Delsarte–Yudin and Cohn–Woo three-point bounds for 98 particles on the sphere S¹⁵ with the long-range repulsion −√r

N = 98 classical particles lie on the unit sphere in ℝ¹⁶, and r is the chord between two. The energy E sums −√r over all 4753 pairs, and E₀ is its minimum.

Bounds are rounded outwards (lower ones down, upper ones up). The percentages that pairs and triples leave or close come from the printed bounds.

With t = x·y = 1 − r²/2, a pair has f(t) = −(2 − 2t)^(1/4). The zonal polynomials of S¹⁵ are P₁ = t, P₂ = (16t² − 1)/15, P₃ = (6t³ − t)/5, P₄ = (120t⁴ − 36t² + 1)/85, … By the addition theorem, each structure factor S_k = 1 + (1/49) Σ_pairs P_k(t) is a sum of squares. For h = Σ c_k P_k,
E = 4802 c₀ − 49 h(1) + Σ_pairs (f − h) + 49 Σ_(k≥1) c_k S_k,
so E₀ ≥ 4802 c₀ − 49 h(1) if h ≤ f and c₁, c₂, … ≥ 0.

Where should h touch f? The uniform moments are ⟨t^j⟩ = 0, 1/16, 0, 1/96, … If S₁ to S_m vanished, a particle's 97 partners would have Σ t^j = 98⟨t^j⟩ − 1 = −1, 41/8, −1, 1/48, … up to j = m. Rule m, the Gauss or Radau quadrature for these sums, puts w partners at each root t of a polynomial. As f's derivatives are nonnegative, its Hermite interpolant there is an h ≤ f. Each has c_k ≥ 0, and proves E₀ ≥ 49 Σ w f. The last column is the rule's own 1 + Σ w P_(m+1)(t), which no real configuration can make negative. All entries are calculated from the unrounded t and w.
m | polynomial | t (w) | f(t) | lower bound | S_(m+1)
1 | 97t + 1 | −0.010 (97) | −1.192 | −5666.9 | −5.5
2 | (t + 1)(256t − 11) | −1 (4.96), 0.043 (92.04) | −1.414, −1.176 | −5648.37 | −4.7
3 | 216t² + 40t − 11 | −0.337 (32.14), 0.151 (64.86) | −1.279, −1.141 | −5641.252 | 0.60
At m = 4 the rule needs w = −0.85 at t = −1. Rule 3 has S₅ = 1.5, S₆ = 1.1, S₇ = 0.81, S₈ = 0.96, S₉ = 1.1, and nothing negative up to k = 16, so by duality those degrees add nothing.

For an explicit h of degree 3, round the nodes to −0.35, −0.35, 0.15, 0.15 (doubled where h is tangent). Calculated unrounded and shown to 6 decimals, f's divided differences are
order 0: −1.281861, −1.281861, −1.141858, −1.141858
order 1: 0.237382, 0.280005, 0.335841
order 2: 0.085247, 0.111671
order 3: 0.052847
h = −1.281861 + 0.237382(t + 0.35) + 0.085247(t + 0.35)² + 0.052847(t + 0.35)²(t − 0.15)
= −1.189306 + 0.29798t + 0.114313t² + 0.052847t³
= −1.182161 + 0.306787 P₁ + 0.107168 P₂ + 0.044039 P₃.
Here f − h = (t + 0.35)²(t − 0.15)² f⁽⁴⁾(ξ)/24 ≥ 0, h(1) = −0.72417 and E₀ ≥ −5641.26.

Could real particles follow rule 3? Call its shells A, B. The polynomials ℓ_a = Σ ℓ_ak P_k that are 1 on shell a and 0 on the others are 0.3102 − 2.0498 P₁, 0.6898 + 2.0498 P₁. Sums of their products would be uniform averages, so a pair in shell c, at t, would carry 98 Σ ℓ_ak ℓ_bk P_k(t)/n_k − ℓ_a(1)δ_bc − ℓ_b(1)δ_ac triangles with the other sides a and b, where n_k = 1, 16 counts harmonics. The table uses the unrounded t and ℓ.
ab on c | Gram determinant | count
AA on A | 0.584 | 4.249
AB on A | 0.785 | 26.891
BB on A | 0.826 | 37.97
AA on B | 0.785 | 13.325
AB on B | 0.826 | 18.815
BB on B | 0.938 | 45.046
The counts aren't all integers. About one particle, each of its B partners would see others at azimuthal cosines −0.368 (×18.815), 0.131 (×45.046), so (from the unrounded values) their structure factors on S¹⁴ would start 0, 0, 0.2, 0.86, 1.42, 1.04.

For three distinct particles x, y, z let u = x·y, v = x·z, p = y·z − uv and q = (1 − u²)(1 − v²). The zonal polynomials of the azimuths about x become Q₀ = 1, Q₁ = p, Q₂ = (15p² − q)/14, Q₃ = (17p³ − 3pq)/14, Q₄ = (323p⁴ − 102p²q + 3q²)/224, Q₅ = (399p⁵ − 190p³q + 15pq²)/224, … Averaged over triples, M_k[i, j] = 96⟨u^i v^j Q_k⟩ + ⟨u^(i+j) (1 − u²)^k⟩ is positive semidefinite, by the same addition theorem, and the Gram determinant requires q ≥ p². A semidefinite program adds this up to total degree D, and interval arithmetic verifies its bound.
D | moments | nearest shells t (w) with w > 0.06, uncertified | lower bound | seconds
6 | 22 | −0.34 (32.1), 0.15 (64.9) | no gain | 0.1
8 | 40 | −0.34 (32.1), 0.15 (64.9) | no gain | 0.4
10 | 66 | −0.34 (32.1), 0.15 (64.9) | no gain | 0.7
12 | 101 | −0.34 (32.1), 0.15 (64.9) | no gain | 1.8

The best of 125 numerical descents has, numerically, 98 inequivalent sites, with t from −0.518 to 0.294. Its verified energy gives −5641.252 ≤ E₀ ≤ −5641.019. Random positions average −5616.54, so the correlation energy (the amount that the upper bound saves) is 24.48. Pairs alone leave 0.95% of the correlation energy. Triples close 0% of that at D = 6, 0% at D = 8, 0% at D = 10 and 0% at D = 12, leaving 0.95%.